A lower bound worked in full for BeNH₂, (3e, 3o)

The model geometry is planar C2v, with these bond lengths in Å: Be–N 1.51; each N–H 1.02. Angle: H1–N–H2 109°. H is the Coulomb Hamiltonian of 3 electrons in the 3 natural orbitals of a ²A₁ CASSCF/def2-SVP solution, with 5 inner orbitals (4 a₁, 1 b₂) kept full.

Orbitals (C2v labels; main atomic weights):
1 (b₁): N 2pπ
2 (a₁): on Be; Be 2s 72%, Be 2p 23%
3 (b₁): π*(Be–N); Be 2p 61%, N 2p 8%, non-valence 31%

With E_pq = Σ_σ a†_pσ a_qσ, and leaving out the constant energy of the nuclei and inner orbitals, H = Σ h_pq E_pq + ½ Σ (pq|rs)(E_pq E_rs − δ_qr E_ps). The integrals below, rounded to whole millihartrees (mEh), define this finite model, whose lower bounds say nothing about the continuum. Those not related to them by permutation symmetry are zero.
h₁₁ = −1183, h₂₂ = −750, h₃₃ = −529, h₁₃ = −153
(11|11) = 562, (22|22) = 391, (33|33) = 465, (11|22) = 229, (11|33) = 489, (22|33) = 260
(12|12) = 5, (13|13) = 132, (23|23) = 21
(11|13) = 162, (12|23) = −8, (13|22) = −17, (13|33) = 136

Enclose its lowest doublet energy E by a trial state and a certificate short enough to check.

Energy bounds are rounded outwards (lower ones down, upper ones up), and floors on eigenvalues and the certificate's constant are rounded down. Gaps come from the printed energies.

The determinant Φ with occupations |210⟩ has E₀ = 2h₁₁ + h₂₂ + (11|11) + 2(11|22) − (12|12) = −2101. These orthogonal functions have its spin:
E₃₁²Φ/2, with coupling to Φ (13|13) = 132, lies −2h₁₁ + 2h₃₃ − (11|11) + (33|33) − 2(11|22) + 2(22|33) + (12|12) − (23|23) = 1257 above it
On Φ and these, H − E₀ has the lower triangle [0; 132, 1257]. The coefficients 1, −0.1 give E ≤ −2101 − 13.83/1.01 ≤ −2114.69. Full CI, which is numerically exact, gives E ≤ −2114.939, so the correlation energy E₀ − E is 13.939 mEh.

On 3 electrons, H is a sum over pairs of K = (h + h′)/2 + v, where h and h′ act on the pair's two electrons and v is their repulsion. A doublet has on average 1.5 singlet and 1.5 triplet pairs. Each costs at least K's lowest eigenvalue for its spin (the D condition). The normalized pair 11 has 2×(−1183)/2 + 562 = −621.0, and 12 has (−1183 − 750)/2 + 229 ± 5. Here are K's blocks, as rounded lower triangles, each with a floor on its eigenvalues that was proved by exact elimination.
Singlet 11, 13, 22, 33: [−621.0; 120.9, −235.0; 5.0, −11.3, −359.0; 132.0, 84.1, 21.0, −64.0] ≥ −674.3
Singlet 12, 23: [−732.5; −101.5, −358.5] ≥ −758.3
Triplet 12, 23: [−742.5; 85.5, −400.5] ≥ −762.7
Triplet 13: −499.0
So E ≥ −1.5×758.3 − 1.5×762.7 = −2281.5, a gap of 1195% of the correlation energy.

Holes give the Q condition. The full shell has the Fock elements F₁₁ = −1183 + 562 + 2×229 − 5 + 2×489 − 132 = 678, F₂₂ = −750 + 391 + 2×229 − 5 + 2×260 − 21 = 593, F₃₃ = −529 + 465 + 2×489 − 132 + 2×260 − 21 = 1281 and F₁₃ = 119, and the energy tr(h + F) = 90. Its 3 holes have −F for h and the same repulsion, and form 1.5 singlet and 1.5 triplet pairs.
Singlet 11, 13, 22, 33: [−116.0; 145.0, −358.5; 5.0, −11.3, −202.0; 132.0, 108.2, 21.0, −816.0] ≥ −854.9
Singlet 12, 23: [−401.5; −84.5, −656.0] ≥ −681.6
Triplet 12, 23: [−411.5; 68.5, −698.0] ≥ −713.6
Triplet 13: −622.5
So E ≥ 90 − 1.5×854.9 − 1.5×713.6 ≥ −2262.8, a gap of 1061%.

Subtracting squares first does better. Let γ_pq = ⟨E_pq⟩ and Γ_pq,rs = Σ_στ ⟨a†_pσ a†_qτ a_sτ a_rσ⟩ = Γ_qp,sr = Γ_rs,pq in a real state, so that ⟨H⟩ = Σ h_pq γ_pq + ½ Σ (pr|qs) Γ_pq,rs. ‖B‖² is ⟨B†B⟩ summed over any spin components, P†_pq = a†_p↑a†_q↓ + a†_q↑a†_p↓ (one term if p = q), and σ_pq = a†_p σ a_q with Pauli's matrices.
s₁ = ‖P†₁₁ + 0.53P†₁₃ + 0.11P†₃₃‖² = 1.5739 − 1.2809γ₁₁ − 0.293γ₃₃ − 1.1766γ₁₃ + 0.5Γ₁₁,₁₁ + 0.2809Γ₁₃,₁₃ + 0.2809Γ₁₃,₃₁ + 0.00605Γ₃₃,₃₃ + 1.06Γ₁₁,₁₃ + 0.11Γ₁₁,₃₃ + 0.1166Γ₁₃,₃₃
s₂ = ‖σ₁₃ − 0.1σ₃₁ + 0.03σ₂₂‖² = 0.03γ₁₁ + 0.0027γ₂₂ + 3γ₃₃ − 2.02Γ₁₃,₁₃ − 1.01Γ₁₃,₃₁ − 0.0027Γ₂₂,₂₂ + 0.6Γ₁₁,₃₃ − 0.108Γ₁₂,₂₃ − 0.054Γ₁₂,₃₂

In ⟨H⟩ − 297.9s₁ − 126.4s₂, these coefficients change:
constant: −1.5739×297.9 ≥ −468.87
γ₁₁: −1183 + 1.2809×297.9 − 0.03×126.4 ≈ −805.21
γ₂₂: −750 − 0.0027×126.4 ≈ −750.34
γ₃₃: −529 + 0.293×297.9 − 3×126.4 ≈ −820.92
γ₁₃: −306 + 1.1766×297.9 ≈ 44.51
Γ₁₁,₁₁: 281 − 0.5×297.9 = 132.05
Γ₁₃,₁₃: 489 − 0.2809×297.9 + 2.02×126.4 ≈ 660.65
Γ₁₃,₃₁: 132 − 0.2809×297.9 + 1.01×126.4 ≈ 175.98
Γ₂₂,₂₂: 195.5 + 0.0027×126.4 ≈ 195.84
Γ₃₃,₃₃: 232.5 − 0.00605×297.9 ≈ 230.7
Γ₁₁,₁₃: 324 − 1.06×297.9 ≈ 8.23
Γ₁₁,₃₃: 132 − 0.11×297.9 − 0.6×126.4 ≈ 23.39
Γ₁₂,₂₃: −16 + 0.108×126.4 ≈ −2.35
Γ₁₂,₃₂: −34 + 0.054×126.4 ≈ −27.17
Γ₁₃,₃₃: 272 − 0.1166×297.9 ≈ 237.26
Sharing each, unrounded, among its equal moments gives new integrals, and a new K.
Singlet 11, 13, 22, 33: [−541.11; 21.55, 23.57; 5.00, −11.31, −358.66; 23.39, 183.51, 21.00, −359.52] ≥ −544.12
Singlet 12, 23: [−543.78; −3.63, −504.63] ≥ −544.12
Triplet 12, 23: [−553.78; 1.29, −546.63] ≥ −554.01
Triplet 13: at least −328.40
So E ≥ −468.87 − 1.5×544.12 − 1.5×554.01 ≥ −2116.07, a gap of 8.1%, and with the short trial state −2116.07 ≤ E ≤ −2114.69.

What each square buys, with the weights optimized afresh each time:
square | E ≥ with those up to it | E ≥ with all but it
s₁ | −2124.2 | −2281.5
s₂ | −2116.1 | −2124.2

A semidefinite program over all squares of aa, a†a† and a†a (DQG) certifies −2115.132 (a gap of 1.4%, in 0.02 s). Adding T1 and T2′, the sums of two squares of cubic operators whose three-electron terms cancel, gives −2114.940 (exact but for rounding).